Delsarte–Yudin and Cohn–Woo three-point bounds for 7 axes on ℝP³ with the Yukawa repulsion exp(−2.5r)/r

N = 7 undirected axes in ℝ⁴ act as classical particles. Two at an angle θ have the distance r = sin θ. (As unit quaternions they are orientations of a rigid body, and θ is half the rotation angle.) The energy E sums exp(−2.5r)/r over all 21 pairs, and E₀ is its minimum.

Bounds are rounded outwards (lower ones down, upper ones up). The percentages that pairs and triples leave or close come from the printed bounds, and shares of the slack are rounded so that they add up.

Write exp(−2.5r)/r as f(t), with t = cos²θ. The zonal polynomials of ℝP³ are P₁ = (4t − 1)/3, P₂ = (16t² − 12t + 1)/5, P₃ = (64t³ − 80t² + 24t − 1)/7, P₄ = (256t⁴ − 448t³ + 240t² − 40t + 1)/9, … By the addition theorem, each structure factor S_k = 1 + (2/7) Σ_pairs P_k(t) is a sum of squares. For h = Σ c_k P_k,
E = 24.5 c₀ − 3.5 h(1) + Σ_pairs (f − h) + 3.5 Σ_(k≥1) c_k S_k,
so E₀ ≥ 24.5 c₀ − 3.5 h(1) if h ≤ f and c₁, c₂, … ≥ 0.

Where should h touch f? The uniform moments are ⟨t^j⟩ = 1/4, 1/8, … If S₁ to S_m vanished, a particle's 6 partners would have Σ t^j = 7⟨t^j⟩ − 1 = 3/4, −1/8, … up to j = m. Rule m, the Gauss or Radau quadrature for these sums, puts w partners at each root t of a polynomial. As f's derivatives are nonnegative, its Hermite interpolant there is an h ≤ f. Each has c_k ≥ 0, and proves E₀ ≥ 3.5 Σ w f. The last column is the rule's own 1 + Σ w P_(m+1)(t), which no real configuration can make negative. All entries are calculated from the unrounded t and w.
m | polynomial | t (w) | f(t) | lower bound | S_(m+1)
1 | 8t − 1 | 1/8 (6) | 0.1031 | 2.1657 | 0.70
At m = 2, the rule has a root outside (0, 1). Rule 1 has S₃ = 1.8, S₄ = 0.29, S₅ = 1.4, S₆ = 0.99, S₇ = 0.72, and nothing negative up to k = 12, so by duality those degrees add nothing.

The tangent at t = 0.1 is, to 5 decimals,
h = 0.09837 + 0.18426(t − 0.1)
= 0.07994 + 0.18426t
= 0.12601 + 0.1382 P₁.
Here f − h = (t − 0.1)² f⁽²⁾(ξ)/2 ≥ 0, h(1) = 0.26421 and E₀ ≥ 2.162.

Rule 1 needs equiangular axes with Σ_z (x·z)(z·y) = (7/4) x·y. Among the 5 triangles on a pair, positive minus negative products of cosines would number (−1/4)/√t = −0.7071, so 2.146 would be positive, which isn't an integer. About one particle, each of its partners would see others at azimuthal cosines 0.261 (×2.146), −0.547 (×2.854), so (from the unrounded values) their structure factors on S² would start 0, 0, 1.43, 0.29, 1.8, 1.89, −0.43, first negative at k = 7.

For three distinct particles x, y, z let u = x·y, v = x·z, p = y·z − uv and q = (1 − u²)(1 − v²). The zonal polynomials of the azimuths about x become Q₀ = 1, Q₁ = p, Q₂ = (3p² − q)/2, Q₃ = (5p³ − 3pq)/2, Q₄ = (35p⁴ − 30p²q + 3q²)/8, Q₅ = (63p⁵ − 70p³q + 15pq²)/8, … Averaged over triples, for i, j of the parity of k, M_k[i, j] = 5⟨u^i v^j Q_k⟩ + ⟨u^(i+j) (1 − u²)^k⟩ is positive semidefinite, by the same addition theorem, and the Gram determinant requires q ≥ p². A semidefinite program adds this up to total degree D, and interval arithmetic verifies its bound.
D | moments | nearest shells t (w) with w > 0.06, uncertified | lower bound | seconds
8 | 14 | 0.13 (6) | no gain | 0.09
12 | 33 | 0.13 (6) | no gain | 0.1
16 | 63 | 8×10⁻⁵ (0.3), 0.08 (0.9), 0.12 (2.1), 0.15 (2.8) | 2.1735 | 1.2
20 | 107 | 0.004 (0.2), 0.04 (0.2), 0.1 (1.6), 0.15 (3.9) | no gain | 3.2

The best of 1000 numerical descents has, numerically, 2 kinds of site (4 + 3). Its pairs lie at t = 0 (×3), 0.095 (×6), 0.173 (×12), where f = 0.08208, 0.09743, 0.1132 (at the unrounded t). Its verified energy gives 2.1735 ≤ E₀ ≤ 2.1894. Pairs alone leave 1.1% of the upper bound. Triples close 0% of that at D = 8, 0% at D = 12, 32.9% at D = 16 and 32.9% at D = 20, leaving 0.73%.

At D = 16 the gain over pairs (uncertified) falls to 48% without M₁ and 65% without M₂. It stays above 95% without any one of q ≥ p², M₀, M₃, M₄ and M₅. These tests don't cover the other constraints. At D = 20, S₁ to S₃ are 0.00014, 0.73, 1.7 in the relaxed optimum and 0.0077, 0.76, 1.6 in the trial. On the trial, the certificate's slack comes from penalized triangles (52%), M₁ (19%), M₂ (17%), M₇ (12%) and smaller terms (under 1%). No pair's slack can exceed the gap, so interval bounds on it show that a ground state has every r in [0.3, 0.44] or [0.5, 1].